14 strictly correlated electrons in a Gaussian dot with a dome-shaped core

In the continuous plane, 14 electrons have a density ρ that is the sum of a part ∝ (1 − r²/4)^(3/2) for r < 2, holding 1, and a part ∝ exp(−r²/25), holding 13. Pairs at distance d repel with w = 1/d. V is the least mean repulsion of any plan, a joint distribution of the 14 positions with density ρ.

Bounds on V are rounded outwards (lower ones down, upper ones up), and percentages come from the printed numbers unless stated otherwise.

A first bound uses only ∫r²ρ = 1·(8/7) + 13·25 = 2283/7. As Σ_{i<j} d² = 14Σ|r_i|² − |Σr_i|², the mean d² of the 91 pairs is at most (2/13)·(2283/7) ≈ 50.2, and since w is falling and convex in d², V is at least 91 times w at that d²: V ≥ 12.8.

Upper bounds. The mean number N(r) within r is 1, 2, … at r = 0.987, 1.50, 2.04, 2.56, 3.03, 3.48, 3.93, 4.40, 4.89, 5.43, 6.05, 6.84, 8.01. Cut ρ into 2800 thin annuli of equal weight, deal them into 200 equally likely configurations, optimize each one's angles and rotate it at random. Placing electrons at N(r) = t, 1 + t, 2 + t, … for 0 < t < 1 gives V ≤ 18.1423, the zigzag t, 2 − t, 2 + t, 4 − t, 4 + t, … gives 18.0929, and annealing the deal gives 18.0776 (11 s).

Lower bounds. Suppose w ≥ g = u(r) + u(r′) + Σ_{l≤L} K_l(r, r′) cos lθ at all radii and mutual angles θ, where each kernel K_l is positive semidefinite. Summed over all pairs and self-pairs, its term is a sum of squared multipole moments, which average at least those of ρ (zero for l > 0). So V ≥ 13∫ρu + ½∬ρρK₀ − ½Σ∫ρK_l(r, r). A semidefinite program finds g in 20 radial splines, and interval arithmetic checks it everywhere, lowering it slightly where needed. Gaps to the best plan are relative to its repulsion:
L | unknowns | V ≥ | gap | time | g at r = r′ = 3.9
0 | 210 | 13.1637 | 27% | 7 s | 0.128
1 | 420 | 16.4476 | 9.0% | 8 s | 0.180 + 0.074 cos θ
2 | 630 | 17.5122 | 3.1% | 9 s | 0.210 + 0.117 cos θ + 0.035 cos 2θ
3 | 840 | 17.8952 | 1.0% | 12 s | 0.230 + 0.146 cos θ + 0.057 cos 2θ + 0.017 cos 3θ
4 | 1050 | 18.0201 | 0.32% | 14 s | 0.242 + 0.165 cos θ + 0.072 cos 2θ + 0.029 cos 3θ + 0.009 cos 4θ
6 | 1470 | 18.0592 | 0.10% | 20 s | 0.251 + 0.179 cos θ + 0.084 cos 2θ + 0.038 cos 3θ + 0.015 cos 4θ + 0.005 cos 5θ + 0.001 cos 6θ
8 | 1890 | 18.0599 | 0.098% | 23 s | 0.250 + 0.179 cos θ + 0.083 cos 2θ + 0.038 cos 3θ + 0.015 cos 4θ + 0.005 cos 5θ + 0.001 cos 6θ
Terms of g under 0.0005 in size are left out.

So 18.0599 ≤ V ≤ 18.0776. What follows is uncertified. In the best plan, multipole fluctuations account for 5% of the unrounded gap (l = 0), 5% (l = 1), 11% (l = 2), 4% (l = 3), 4% (l = 4), 2% (l = 5) and 4% (l = 6). The rest is any other l, w − g on the plan's pairs, and discretization.

The bound's derivative approximates the Kantorovich potential v = δV/δρ; a trap −v would balance the repulsion. The last three columns are averages over the best plan, for an electron at r and for the count within r:
r | N(r) | ρ | v − v(10) | r² × outward force | distance to nearest neighbour | count's variance
0.42 | 0.20 | 0.35 | 2.93 | 0.03 | 1.9 | 0.2
0.75 | 0.60 | 0.32 | 2.85 | 0.17 | 1.9 | 0.2
1.5 | 1.99 | 0.21 | 2.55 | 0.99 | 1.9 | 0.5
2.3 | 3.48 | 0.13 | 2.19 | 2.37 | 2.2 | 0.3
3 | 4.93 | 0.12 | 1.89 | 3.84 | 2.5 | 0.7
3.6 | 6.26 | 0.099 | 1.64 | 5.27 | 2.7 | 0.5
4.3 | 7.80 | 0.079 | 1.36 | 7.03 | 3.2 | 0.7
5 | 9.22 | 0.061 | 1.11 | 8.76 | 3.3 | 0.4
5.8 | 10.62 | 0.043 | 0.852 | 10.13 | 3.6 | 0.4
6.8 | 11.96 | 0.026 | 0.579 | 11.31 | 4.1 | 1.0
8.8 | 13.41 | 0.0075 | 0.175 | 12.62 | 5.5 | 0.2
10 | 13.76 | 0.0030 | 0 | 12.99 | 6.2 | 0.2

How closely the rounded series for g follow w at r = r′ = 3.9 (rounded and not yet lowered, they can slightly exceed it):
θ | w | L = 1 | L = 2 | L = 4 | L = 8
15° | 0.982 | 0.251 | 0.353 | 0.489 | 0.530
30° | 0.495 | 0.244 | 0.329 | 0.416 | 0.434
45° | 0.335 | 0.232 | 0.293 | 0.329 | 0.331
60° | 0.256 | 0.217 | 0.251 | 0.255 | 0.256
75° | 0.211 | 0.199 | 0.210 | 0.206 | 0.210
90° | 0.181 | 0.180 | 0.175 | 0.179 | 0.181
105° | 0.162 | 0.161 | 0.149 | 0.162 | 0.161
120° | 0.148 | 0.143 | 0.134 | 0.148 | 0.148
150° | 0.133 | 0.116 | 0.126 | 0.131 | 0.132
180° | 0.128 | 0.106 | 0.128 | 0.129 | 0.127

Each program's dual is a relaxed pair distribution. In any plan 14 + 2⟨Σ_{i<j} cos lθ⟩ is a mean square, but these distributions need to keep it nonnegative only for l ≤ L:
l | L = 1 | L = 2 | L = 4 | L = 8 | plan
1 | 0.1 | 0.3 | 0.1 | 0.05 | 0.04
2 | −159 | 0.4 | 1.7 | 1.7 | 1.7
3 | 49 | −141 | 0.4 | 1.4 | 1.0
4 | 171 | 63 | 9 | 6 | 11
5 | −41 | 23 | −74 | 11 | 5
6 | −116 | 130 | 80 | 1.6 | 9